Vibrational levels v = 0 to 4 of ⁹Be²⁰³Tl

The ²Π state of ⁹Be²⁰³Tl, not rotating and with electron spin ignored, is modelled in cm⁻¹ on the whole line by

H = −5.646 d²/dx² + V, V = 2910y² + 200y³ − 340y⁴ − 230y⁵, y = 1 − e⁻ˣ < 1.

Here x = 1.7(r − 2.651) for a bond length r in Å, and the reduced mass 8.629 u gives the kinetic coefficient K = 5.646. V was fitted to CCSD(T)/def2-TZVPP energies from 2.26 to 3.34 Å (rms error 1 cm⁻¹ about its unrounded minimum) and made to keep a single well outside that range; the rounded numbers define H.

Enclose the eigenvalues E₀ < … < E₄. Could a single Morse curve have these 5 levels? All claims are about this model, not about experiment.

Bounds, including derived ones and any figure marked "at least", are rounded outwards (lower ones down, upper ones up). Unless stated otherwise, widths and differences come from the printed numbers.

A lower bound on E₄ from a trial function needs one on E₅ first. The Morse curve M = 2540y² lies under V, since V − M ≈ 370y² + 200y³ − 340y⁴ − 230y⁵ is never negative for y ≤ 1 (Sturm's theorem). Its levels, 239.5065(v + ½) − 5.646(v + ½)², are lower bounds by the min–max principle: E₀ ≥ 118.3, E₁ ≥ 346.5, E₂ ≥ 563.4, E₃ ≥ 769.1, E₄ ≥ 963.4 and E₅ ≥ 1146.4.

As trial functions take φ_v = exp(−(21.88 − v)x − 22.25e⁻ˣ) L_v^(43.76 − 2v)(44.5e⁻ˣ), with L a Laguerre polynomial. They are the eigenfunctions of a Morse curve close to 2795.1(y + 0.00584)², and their mean energies ε and variances σ² are rational. Kato's inequalities, ε − σ²/(β − ε) ≤ E_v ≤ ε + σ²/(ε − α) for E_(v−1) ≤ α < ε < β ≤ E_(v+1), pass each level's best bound so far to its neighbour. Going down, the first step is 1027.1870 − 59.104/(1146.4 − 1027.1870) for E₄. Going up from E₀ ≤ 126.413, the first step is 370.4676 + 22.88/244.0546 for E₁.

v | ε | σ² | lower | upper
0 | 126.4126 | 15.80 | 126.347 | 126.413
1 | 370.4676 | 22.88 | 370.368 | 370.562
2 | 602.0760 | 28.114 | 601.947 | 602.198
3 | 821.0369 | 38.663 | 820.848 | 821.214
4 | 1027.1870 | 59.104 | 1026.691 | 1027.474

Lehmann's method uses all functions at once: if (H − λ)(H − 1146.4) is negative on a j-dimensional space, at least j levels lie between λ and 1146.4, and as at most 5 lie below that, E_(5−j) > λ. Take exp(−(17.88 + k)x − 22.25e⁻ˣ) for k = 0, …, N − 1, which span φ₀ to φ₄ at N = 5. With Ritz values from above, the widths, in parts per million of the fundamental (244.1 cm⁻¹), are as follows. The first row is the table above, and the others are taken before rounding. Only the first row's time includes optimizing the exponents.

functions | E₀ | E₁ | E₂ | E₃ | E₄ | time
one each | 270 | 790 | 1000 | 1500 | 3200 | 500 ms
N = 5 | 4.8 | 34 | 120 | 370 | 1900 | 7 ms
N = 9 | <0.001 | 0.0021 | 0.0099 | 0.26 | 270 | 8 ms
N = 13 | <0.001 | <0.001 | <0.001 | <0.001 | 1.7 | 10 ms
N = 17 | <0.001 | <0.001 | <0.001 | <0.001 | 0.043 | 20 ms

Combining the same 5 functions divides the width by 56 for E₀, and by 1.7 for E₄. To these digits no ε falls below its level, though only that of φ₀ is an upper bound in general. The best of these enclosures for ⁹Be²⁰³Tl, rounded outwards, are:

v | E_v | E_v − 2E_(v−1) + E_(v−2)
0 | [126.36920, 126.36921] | –
1 | [370.46299, 370.46300] | –
2 | [602.07475, 602.07476] | [−12.48205, −12.48201]
3 | [821.02287, 821.02288] | [−12.66366, −12.66362]
4 | [1027.13227, 1027.13229] | [−12.83874, −12.83869]

A Morse spectrum has equal second differences, so these levels are not one. Extrapolating it from the lowest three gives 6E₂ − 8E₁ + 3E₀ for v = 4. That lies in [1027.85210, 1027.85227], and is too high by at least 0.71 cm⁻¹.

Gaps and ratios use the printed bounds unless stated. Intermediate decimals and uncertified values are each rounded from full precision.